A one-dimensional cluster A₃BC with contact forces

The real line holds three bosons A of mass 2, one particle B of mass 2 and one particle C of mass 9. H = Σpᵢ²/2mᵢ + Σgᵢⱼδ(xᵢ − xⱼ) over ten pairs (ħ = 1), where g(AA) = 1, g(AB) = −2, g(AC) = −2 and g(BC) = −4. Is A₃BC stable, and where is the bottom E of its spectrum?

Decimal bounds, including those on the margin of stability, are rounded outwards (lower ones down, upper ones up). Percentages come from the printed bounds.

A pair of reduced mass μ has the cusp exp(−κ|x|), with κ = −μg: κ(AA) = −1 × 1 = −1, κ(AB) = 2 × 1 = 2, κ(AC) = 2 × 18/11 = 36/11 and κ(BC) = 4 × 18/11 = 72/11. So AB is bound at −½ × 2 × 2 = −2, AC is bound at −½ × 36/11 × 2 = −36/11 and BC is bound at −½ × 72/11 × 4 = −144/11.

Hall–Post: the internal kinetic energy is the sum of the pairs' relative ones with weights (mᵢ + mⱼ)/17, and each weight divides that pair's energy. Dropping the AA repulsion leaves E ≥ −3 × 2/(4/17) − 3 × (36/11)/(11/17) − (144/11)/(11/17) = −14739/242 ≥ −60.9050.

Barta: E is at least the least Hψ/ψ of any positive ψ. The product ψ of the ten cusps cancels every δ, and decays in each gap at the rate a = Σκ of the pairs spanning it. With vᵢ = −∂ᵢ ln ψ/mᵢ, the ten orderings up to reflection have
ordering | a | v | Hψ/ψ = −Σ½mv² | probability
AAABC | 36/11, 94/11, 174/11, 180/11 | −18/11, −29/11, −40/11, −3/11, 20/11 | −4574/121 | 0.0406
AAACB | 36/11, 94/11, 174/11, 138/11 | −18/11, −29/11, −40/11, 4/11, 69/11 | −7598/121 | 0.0530
AABAC | 36/11, 94/11, 144/11, 180/11 | −18/11, −29/11, −25/11, −18/11, 20/11 | −3914/121 | 0.0491
AABCA | 36/11, 94/11, 144/11, 36/11 | −18/11, −29/11, −25/11, 12/11, 18/11 | −2762/121 | 0.2456
AACAB | 36/11, 94/11, 130/11, 138/11 | −18/11, −29/11, −4/11, −4/11, 69/11 | −6014/121 | 0.0710
AACBA | 36/11, 94/11, 130/11, 36/11 | −18/11, −29/11, −4/11, 47/11, 18/11 | −3770/121 | 0.2720
ABAAC | 36/11, 130/11, 144/11, 180/11 | −18/11, −47/11, −7/11, −18/11, 20/11 | −4706/121 | 0.0355
ABACA | 36/11, 130/11, 144/11, 36/11 | −18/11, −47/11, −7/11, 12/11, 18/11 | −3554/121 | 0.1776
ACAAB | 36/11, 144/11, 130/11, 138/11 | −18/11, −12/11, 7/11, −4/11, 69/11 | −5798/121 | 0.0463
BAAAC | 138/11, 130/11, 144/11, 180/11 | −69/11, 4/11, −7/11, −18/11, 20/11 | −6950/121 | 0.0093
The least value, in AAACB, proves E ≥ −7598/121 ≥ −62.7934. The probabilities go as 1/Πa, and averaging with their unrounded values gives E ≤ −33.4106.

The v need not be a gradient. Squaring ∂ᵢ + mᵢvᵢ proves E ≥ −max Σ½mv² whenever the separation speeds of two neighbours, before and after their exchange, add up to at least −2g: −2 for AA, 4 for AB, 4 for AC and 8 for BC. The optimum rounds to this, with v reversed and negated in mirror images.
ordering | v | Σ½mv²
AAABC | −1.26, −2.26, −3.26, −1.6, 1.87 | 35.61885
AAACB | −0.91, −1.91, −2.91, 0.22, 4.75 | 35.7246
AABAC | −1.91, −2.91, −2.87, −0.53, 1.83 | 35.70405
AABCA | −2.15, −3.15, −2.69, 1.16, 2.8 | 35.6763
AACAB | −1.43, −2.43, −0.4, 0.47, 5.17 | 35.6196
AACBA | −1.89, −2.89, −0.44, 3.71, 3.01 | 35.6196
ABAAC | −2.59, −3.94, 0.02, −0.98, 1.67 | 35.74255
ABACA | −2.87, −4, −0.46, 1.09, 2.44 | 35.74855
ACAAB | −2, −0.94, 1.03, 0.03, 5.16 | 35.6636
BAAAC | −4.87, 0.48, −0.52, −1.52, 1.42 | 35.6019
In AACBA, for instance, AA has 2 × (−1) = −2, AC has 2.45 + 1.55 = 4 with ACABA, CB has 4.15 + 3.85 = 8 with AABCA and BA has −0.7 + 4.7 = 4 with AACAB. Hence E ≥ −35.74855.

For an upper bound, let the rate in a gap depend freely on the two groups that it separates: a = 4.4 for A–A₂BC, 10.9 for B–A₃C, 16.5 for C–A₃B, 9.4 for A₂–ABC, 12.3 for AB–A₂C, 14.2 for AC–A₂B and 14.8 for BC–A₃.
ordering | probability, rounded to sum to 1 | v | Σ½mv² | contacts Σga
AAABC | 0.0523 | −2.2, −2.5, −2.7, −0.85, 11/6 | 34.23 | 4.4 + 9.4 − 29.6 − 66 = −81.8
AAACB | 0.0792 | −2.2, −2.5, −2.7, 13/30, 5.45 | 48.93 | 4.4 + 9.4 − 29.6 − 43.6 = −59.4
AABAC | 0.0546 | −2.2, −2.5, −2.4, −1.15, 11/6 | 33.30 | 4.4 − 18.8 − 28.4 − 33 = −75.8
AABCA | 0.2046 | −2.2, −2.5, −2.4, 49/45, 2.2 | 27.03 | 4.4 − 18.8 − 56.8 − 8.8 = −80
AACAB | 0.0953 | −2.2, −2.5, −29/90, 0.7, 5.45 | 41.75 | 4.4 − 18.8 − 24.6 − 21.8 = −60.8
AACBA | 0.2361 | −2.2, −2.5, −29/90, 3.95, 2.2 | 32.00 | 4.4 − 18.8 − 49.2 − 8.8 = −72.4
ABAAC | 0.0417 | −2.2, −3.95, −0.95, −1.15, 11/6 | 37.79 | −8.8 − 24.6 + 14.2 − 33 = −52.2
ABACA | 0.1563 | −2.2, −3.95, −0.95, 49/45, 2.2 | 31.52 | −8.8 − 24.6 − 28.4 − 8.8 = −70.6
ACAAB | 0.0631 | −2.2, −49/45, 0.95, 0.7, 5.45 | 41.27 | −8.8 − 28.4 + 12.3 − 21.8 = −46.7
BAAAC | 0.0168 | −5.45, −0.7, −0.95, −1.15, 11/6 | 47.54 | −21.8 + 12.3 + 14.2 − 33 = −28.3
The unrounded entries give E ≤ −34.5561, and sums of 3, 8 and 24 such functions, with identical particles told apart and then symmetrized, give −34.6694, −34.8588 and −34.9100 (3.6 s).

Against E ≤ −34.9100, relative gaps are 74% for Hall–Post, 80% for Barta and 2.2% for the unrounded v, whose bound is −35.6713 (20 ms). Dropping the AA repulsion lowers that to −42.364. Uncertified, the optimum's multipliers (and the trial state) give probability 0.202 (0.224) to AACBA, 0.170 (0.193) to AABCA and 0.132 (0.150) to ABACA, the trial state's three likeliest orderings, while ⟨δ⟩ is 1.76 (1.97) for AA, 3.64 (3.48) for AB, 4.04 (4.09) for AC and 7.65 (7.57) for BC.

The same bound on the fragments gives thresholds of at least −30.0221 for A + A₂BC, at least −22.5708 for A₂ + ABC, −144/11 for BC + A₃, at least −7.3295 for AB + A₂C, at least −6.8765 for AC + A₂B, at least −6.6143 for B + A₃C and at least −4.8441 for C + A₃B. So A₃BC is stable, by at least 4.8879, or about 14% of |E|.